Uncertainty principles compared for a quadratic-plus-quartic potential in three dimensions

(a) A particle in three dimensions has H = −∇² + V with V = r⁴ + r²/4 (ħ²/2m = 1). E₀ is its lowest energy. Find which inequalities for the kinetic energy T bound E₀, and how well.
(b) As in (a), with V = 2r⁴ + r²/4.

Bounds are rounded outwards (lower ones down, upper ones up). Gaps and percentages come from the rounded numbers as printed.

(a) The ground state has no node, so work among radial states. Here ∇²ψ = ψ″ + 2ψ′/r, with weight r².

The radial field r^q has divergence (q + 2)r^(q − 1), so Cauchy–Schwarz gives 4T⟨r^(2q)⟩ ≥ (q + 2)²⟨r^(q − 1)⟩². The power means ⟨r^k⟩^(1/k) grow with k.

Hardy, q = −1. T ≥ (1/4)⟨1/r²⟩, so H ≥ U = r⁴ + r²/4 + 1/(4r²), and
  r²(U − 5/6) = r⁶ + r⁴/4 − 5r²/6 + 1/4 = (r² − 1/2)²(r² + 11/12) + (1/3)(r² − 1/4)² ≥ 0
gives E₀ ≥ 5/6 > 0.8333.

Coulomb, q = 0. With s = 1/⟨1/r⟩, T ≥ 1/s², while ⟨r⁴⟩ ≥ s⁴ and ⟨r²⟩ ≥ s². So ⟨H⟩ ≥ F = s⁴ + s²/4 + 1/s², and
  s²(F − 33/16) = s⁶ + s⁴/4 − 33s²/16 + 1 = (s² − 3/4)²(s² + 7/4) + 1/64 ≥ 0
gives E₀ ≥ 33/16 = 2.0625.

Heisenberg, q = 1. With s = √⟨r²⟩, T ≥ 9/(4s²), while ⟨r⁴⟩ ≥ s⁴ and ⟨r²⟩ = s². So ⟨H⟩ ≥ F = s⁴ + s²/4 + 9/(4s²), and
  s²(F − 7/2) = s⁶ + s⁴/4 − 7s²/2 + 9/4 = (s² − 1)²(s² + 9/4) ≥ 0
gives E₀ ≥ 7/2 = 3.5.

Upper bound. The mean energy of any trial state is at least E₀. The state ψ = e^(−ar²/2) has ⟨rⁿ⁺²⟩/⟨rⁿ⟩ = (n + 3)/(2a), and kinetic energy 3a/2. So ⟨H⟩ = 3a/2 + 15/(4a²) + 3/(8a), which has a minimum near a = 1.76, and a = 5/3 gives E₀ ≤ 5/2 + 27/20 + 9/40 = 163/40 = 4.075.

A more flexible state does better. Take ψ = (1 + 2r²/3)φ with φ = e^(−5r²/4), so that ψ′/φ = −5r³/3 − 7r/6. Averaging over the normalized φ², ⟨rⁿ⁺²⟩/⟨rⁿ⟩ = (n + 3)/5, so ⟨r²⟩ = 3/5, ⟨r⁴⟩ = 3/5, ⟨r⁶⟩ = 21/25 and ⟨r⁸⟩ = 189/125. Then
  norm = ⟨4r⁴/9 + 4r²/3 + 1⟩ = 4/15 + 4/5 + 1 = 31/15
  kinetic = ⟨25r⁶/9 + 35r⁴/9 + 49r²/36⟩ = 7/3 + 7/3 + 49/60 = 329/60
  potential = ⟨4r⁸/9 + 13r⁶/9 + 4r⁴/3 + r²/4⟩ = 84/125 + 91/75 + 4/5 + 3/20 = 4253/1500
and E₀ ≤ (329/60 + 4253/1500)/(31/15) = 6239/1550 < 4.0252.

So 3.5000 ≤ E₀ ≤ 4.0252, a gap of 13% of the zero-point energy. Numerically (uncertified) E₀ ≈ 4.02157. On the same scale the lower bounds 0.8333, 2.0625 and 3.5000 miss it by 79%, 49% and 13%, and the upper bounds 4.0750 and 4.0252 by 1.3% and 0.090%.

(b) Hardy, q = −1. T ≥ (1/4)⟨1/r²⟩, so H ≥ U = 2r⁴ + r²/4 + 1/(4r²), and
  r²(U − 33/32) = 2r⁶ + r⁴/4 − 33r²/32 + 1/4 = (r² − 3/8)²(2r² + 7/4) + 1/256 ≥ 0
gives E₀ ≥ 33/32 > 1.031.

Coulomb, q = 0. With s = 1/⟨1/r⟩, T ≥ 1/s², while ⟨r⁴⟩ ≥ s⁴ and ⟨r²⟩ ≥ s². So ⟨H⟩ ≥ F = 2s⁴ + s²/4 + 1/s², and
  s²(F − 5/2) = 2s⁶ + s⁴/4 − 5s²/2 + 1 = 2s²(s² − 1/2)² + (9/4)(s² − 2/3)² ≥ 0
gives E₀ ≥ 5/2 = 2.5.

Heisenberg, q = 1. With s = √⟨r²⟩, T ≥ 9/(4s²), while ⟨r⁴⟩ ≥ s⁴ and ⟨r²⟩ = s². So ⟨H⟩ ≥ F = 2s⁴ + s²/4 + 9/(4s²), and
  s²(F − 17/4) = 2s⁶ + s⁴/4 − 17s²/4 + 9/4 = (s² − 3/4)²(2s² + 5/4) + 2(s² − 7/8)² + 1/64 ≥ 0
gives E₀ ≥ 17/4 = 4.25.

Upper bound. The state ψ = e^(−ar²/2) has ⟨rⁿ⁺²⟩/⟨rⁿ⟩ = (n + 3)/(2a), and kinetic energy 3a/2. So ⟨H⟩ = 3a/2 + 15/(2a²) + 3/(8a), which has a minimum near a = 2.19, and a = 7/3 gives E₀ ≤ 7/2 + 135/98 + 9/56 = 1975/392 < 5.039.

A more flexible state does better. Take ψ = (1 + 2r²/3)φ with φ = e^(−3r²/2), so that ψ′/φ = −2r³ − 5r/3. Averaging over the normalized φ², ⟨rⁿ⁺²⟩/⟨rⁿ⟩ = (n + 3)/6, so ⟨r²⟩ = 1/2, ⟨r⁴⟩ = 5/12, ⟨r⁶⟩ = 35/72 and ⟨r⁸⟩ = 35/48. Then
  norm = ⟨4r⁴/9 + 4r²/3 + 1⟩ = 5/27 + 2/3 + 1 = 50/27
  kinetic = ⟨4r⁶ + 20r⁴/3 + 25r²/9⟩ = 35/18 + 25/9 + 25/18 = 55/9
  potential = ⟨8r⁸/9 + 25r⁶/9 + 7r⁴/3 + r²/4⟩ = 35/54 + 875/648 + 35/36 + 1/8 = 1003/324
and E₀ ≤ (55/9 + 1003/324)/(50/27) = 2983/600 < 4.972.

So 4.250 ≤ E₀ ≤ 4.972, a gap of 15% of the zero-point energy. Numerically (uncertified) E₀ ≈ 4.9644. On the same scale the lower bounds 1.031, 2.500 and 4.250 miss it by 79%, 50% and 14%, and the upper bounds 5.039 and 4.972 by 1.5% and 0.15%.